A one-dimensional cluster ABC with contact forces

The real line holds one particle A of mass 3, one particle B of mass 4 and a fixed centre C. H = Σpᵢ²/2mᵢ + Σgᵢⱼδ(xᵢ − xⱼ) over three pairs (ħ = 1), where g(AB) = −2, g(AC) = −4 and g(BC) = −1. Is ABC stable, and where is the bottom E of its spectrum?

Decimal bounds, including those on the margin of stability, are rounded outwards (lower ones down, upper ones up). Percentages come from the printed bounds.

A pair of reduced mass μ has the cusp exp(−κ|x|), with κ = −μg: κ(AB) = 2 × 12/7 = 24/7, κ(AC) = 4 × 3 = 12 and κ(BC) = 1 × 4 = 4. So AB is bound at −½ × 24/7 × 2 = −24/7, AC is bound at −½ × 12 × 4 = −24 and BC is bound at −½ × 4 × 1 = −2.

Share each particle's kinetic energy equally among its attractive pairs (two for A, two for B), which then have reduced masses μ(AB) = 24/7, μ(AC) = 6 and μ(BC) = 8. That gives E ≥ −Σμg²/2 = −412/7 ≥ −58.8572.

Barta: E is at least the least Hψ/ψ of any positive ψ. The product ψ of the three cusps cancels every δ, and decays in each gap at the rate a = Σκ of the pairs spanning it. With vᵢ = −∂ᵢ ln ψ/mᵢ, the three orderings up to reflection have
ordering | a | v | Hψ/ψ = −Σ½mv² | probability
ABC | 108/7, 16 | −36/7, −1/7, 0 | −1944/49 − 2/49 = −278/7 | 13/68
ACB | 108/7, 52/7 | −36/7, 0, 13/7 | −1944/49 − 338/49 = −326/7 | 7/17
BAC | 52/7, 16 | −13/7, −20/7, 0 | −338/49 − 600/49 = −134/7 | 27/68
The least value, in ACB, proves E ≥ −326/7 ≥ −46.5715. The probabilities go as 1/Πa, and averaging gives E ≤ −4090/119 ≤ −34.3697.

The v need not be a gradient. Squaring ∂ᵢ + mᵢvᵢ proves E ≥ −max Σ½mv² whenever the separation speeds of two neighbours, before and after their exchange, add up to at least −2g: 4 for AB, 8 for AC and 2 for BC. The centre C keeps v = 0. The optimum rounds to this, with v reversed and negated in mirror images.
ordering | v | Σ½mv²
ABC | −4.88, −0.19, 0 | 35.7938
ACB | −4.42, 0, 1.81 | 35.8568
BAC | −2.89, −3.58, 0 | 35.9288
In ACB, for instance, AC has 4.42 + 3.58 = 8 with CAB and CB has 1.81 + 0.19 = 2 with ABC. Hence E ≥ −35.9288.

For an upper bound, let the rate in a gap depend freely on the two groups that it separates: a = 14.3 for A–BC, 8.4 for B–AC and 18 for C–AB.
ordering | probability, rounded to sum to 1 | v | Σ½mv² | contacts Σga
ABC | 0.2064 | −143/30, −0.925, 0 | 35.79 | −28.6 − 18 = −46.6
ACB | 0.4423 | −143/30, 0, 2.1 | 42.90 | −57.2 − 8.4 = −65.6
BAC | 0.3513 | −2.1, −3.2, 0 | 24.18 | −16.8 − 72 = −88.8
The unrounded entries give E ≤ −34.9733, and sums of 3, 8 and 24 such functions give −35.1192, −35.2701 and −35.2941 (0.72 s).

Against E ≤ −35.2941, relative gaps are 67% for shared kinetic energy, 32% for Barta and 1.6% for the unrounded v, whose bound is −35.8633 (9 ms). Uncertified, the optimum's multipliers (and the trial state) give probability 0.484 (0.462) to ACB, 0.289 (0.330) to BAC and 0.227 (0.208) to ABC, while ⟨δ⟩ is 6.66 (6.19) for AB, 12.85 (12.72) for AC and 7.01 (7.33) for BC.

Thresholds are −24 for B + AC, −24/7 for C + AB and −2 for A + BC. So ABC is stable, by at least 11.2941 and at most 11.8633, against B + AC.